Certifying the spin gap of a 10-site piece of the triangular lattice in the Hubbard model

The sites, with one orbital each, lie on a triangular grid:

 1   2   3   4
   5       6
 7   8   9
      10

The 14 nearest-neighbour bonds are 1–2–3–4, 7–8–9–10, 1–5, 2–5, 3–6, 4–6, 5–7, 5–8, 6–9 and 8–10. The Hamiltonian is H = −t Σ hᵢⱼ + U Σ nᵢ↑nᵢ↓, where hᵢⱼ = Σσ (c†ᵢσ cⱼσ + h.c.) hops along a bond. Here t = −1 and U = 3, so energies are in units of |t|.

For 11 electrons in this finite lattice model, E(S) is the lowest energy with total spin S. Which spin lies lowest, and by how much?

Bounds are rounded outwards (lower ones down, upper ones up). Gaps and percentages come from the rounded numbers.

The one-electron levels are −2, −1.58441, −1.53209, −1.28295, −0.66582, −0.34730, 0.47699, 1.87939, 2.08632 and 2.96987, so 11 free electrons leave an open shell, with one in the orbital at −0.34730. Site by site, the frontier orbital is (0.41, −0.30, −0.46, 0, 0.16, 0.46, 0, −0.16, 0.30, −0.41) at −0.34730. The table has the first four of the five possible spins.

S | multiplets | free electrons | E(S) ≤ (Lanczos vector)
1/2 | 27,720 | −14.48 | −6.729
3/2 | 19,800 | −13.34 | −6.077
5/2 | 4,950 | −10.17 | −4.039
7/2 | 440 | −6.55 | −1.745

The trial states suggest Δ = E(3/2) − E(1/2) ≈ 0.652, but a positive lower bound on Δ needs a lower bound on E(3/2) above −6.729. We minimize ⟨H⟩ over moments for which ⟨A†B⟩ is a positive semidefinite matrix, and verify the dual solution in interval arithmetic. The sector enters as ⟨A†Z⟩ = 0 for Z = Σnᵢ − 11 and the total Sᶻ − S and S⁺, which annihilate a multiplet's top state. Moments are averaged over the symmetry (1↔10, 2↔9, 3↔6, 5↔8). Rung 0 draws A and B from 1, cᵢσ, nᵢ, nᵢ↑nᵢ↓, cᵢ↑cᵢ↓ and the spins Sᵢ, and each later rung adds a family, all together with adjoints, spin-rotated images and i ↔ j.

rung | added | moments | seconds | E(1/2) ≥ | E(3/2) ≥ | Δ ≥ | Δ ≤
0 | – | 331 and 331 | 0.3 | −11.471 | −10.333 | −3.604 | 5.394
1 | nᵢ↓cᵢ↑ on the 10 sites | 473 and 473 | 0.4 | −7.625 | −6.764 | −0.035 | 1.548
2 | Sᶻᵢcⱼ↑ + S⁻ᵢcⱼ↓ on the 14 bonds | 1288 and 1288 | 3.8 | −7.076 | −6.394 | 0.335 | 0.999
3 | Sᶻᵢcₖ↑ + S⁻ᵢcₖ↓ on the 16 pairs i, k two bonds apart | 3077 and 3077 | 30 | −6.969 | −6.329 | 0.400 | 0.892
4 | c†ᵢσ cⱼσ′ and cᵢσ cⱼσ′ on the 14 bonds | 4087 and 4087 | 55 | −6.965 | −6.309 | 0.420 | 0.888

Rung 2 is the first to prove Δ > 0, and the last bracket is 72% as wide as the expected gap. For the other spins, rung 1 without the condition on S⁺ gives E(S) ≥ −4.923 for all S ≥ 5/2. So the ground state is a doublet, and these bounds put every other spin at least 0.420 higher. The differences of each rung's two lower bounds, 0.861, 0.682, 0.640 and 0.656 from rung 1 on, are only estimates. At rung 2, a rotation-invariant mixture with only ⟨S²⟩ ≥ 15/4 has 641 moments and gives E(3/2) ≥ −7.120, a loss of 0.726. Keeping Sᶻ = 3/2 but dropping the condition on S⁺ gives −6.396, a loss of 0.002.

Some uncertified moments at rung 4, beside the symmetry-averaged trial states', are:

moment | S = 1/2, optimum | S = 1/2, trial | S = 3/2, optimum | S = 3/2, trial
⟨Sᶻ₁⟩ | 0.096 | 0.106 | 0.251 | 0.268
⟨Sᶻ₂⟩ | 0.027 | 0.009 | 0.154 | 0.154
⟨Sᶻ₃⟩ | 0.119 | 0.168 | 0.114 | 0.099
⟨Sᶻ₄⟩ | −0.011 | −0.074 | 0.274 | 0.302
⟨Sᶻ₅⟩ | 0.004 | 0.006 | −0.023 | −0.044
⟨Sᶻ₇⟩ | 0.019 | −0.005 | 0.234 | 0.243
⟨h₁₂⟩ | −1.145 | −1.216 | −0.699 | −0.661
⟨h₁₅⟩ | −0.896 | −0.866 | −1.003 | −1.028
⟨h₂₃⟩ | −0.911 | −0.885 | −1.041 | −1.088
⟨h₂₅⟩ | −0.746 | −0.736 | −0.824 | −0.831
⟨h₃₄⟩ | −1.079 | −1.118 | −0.795 | −0.774
⟨h₃₆⟩ | −0.623 | −0.523 | −0.826 | −0.856
⟨h₅₇⟩ | −1.082 | −1.119 | −0.940 | −0.964
⟨h₅₈⟩ | −0.801 | −0.819 | −0.745 | −0.717
electrons per orbital at −1.53209 | 1.929 | 1.929 | 1.919 | 1.919
electrons per orbital at −1.28295 | 1.887 | 1.901 | 1.871 | 1.914
electrons per orbital at −0.66582 | 1.759 | 1.835 | 1.082 | 1.018
electrons per orbital at −0.34730 | 1.039 | 1.022 | 1.040 | 1.036
electrons per orbital at 0.47699 | 0.271 | 0.199 | 0.909 | 0.972

For other values of U the first rungs give these lower bounds on Δ.

U | E(1/2) ≤ | E(3/2) ≤ | difference | rung 1 | rung 2
−8 | −46.070 | −40.471 | 5.599 | 3.854 | 4.341
−2 | −21.047 | −19.277 | 1.770 | 1.426 | 1.524
1 | −11.611 | −10.680 | 0.931 | 0.823 | 0.876
2 | −9.029 | −8.259 | 0.770 | 0.395 | 0.594
4 | −4.691 | −4.126 | 0.565 | −0.390 | 0.121
8 | 1.672 | 2.063 | 0.391 | −1.054 | −0.284
16 | 11.272 | 11.536 | 0.264 | −1.161 | −0.397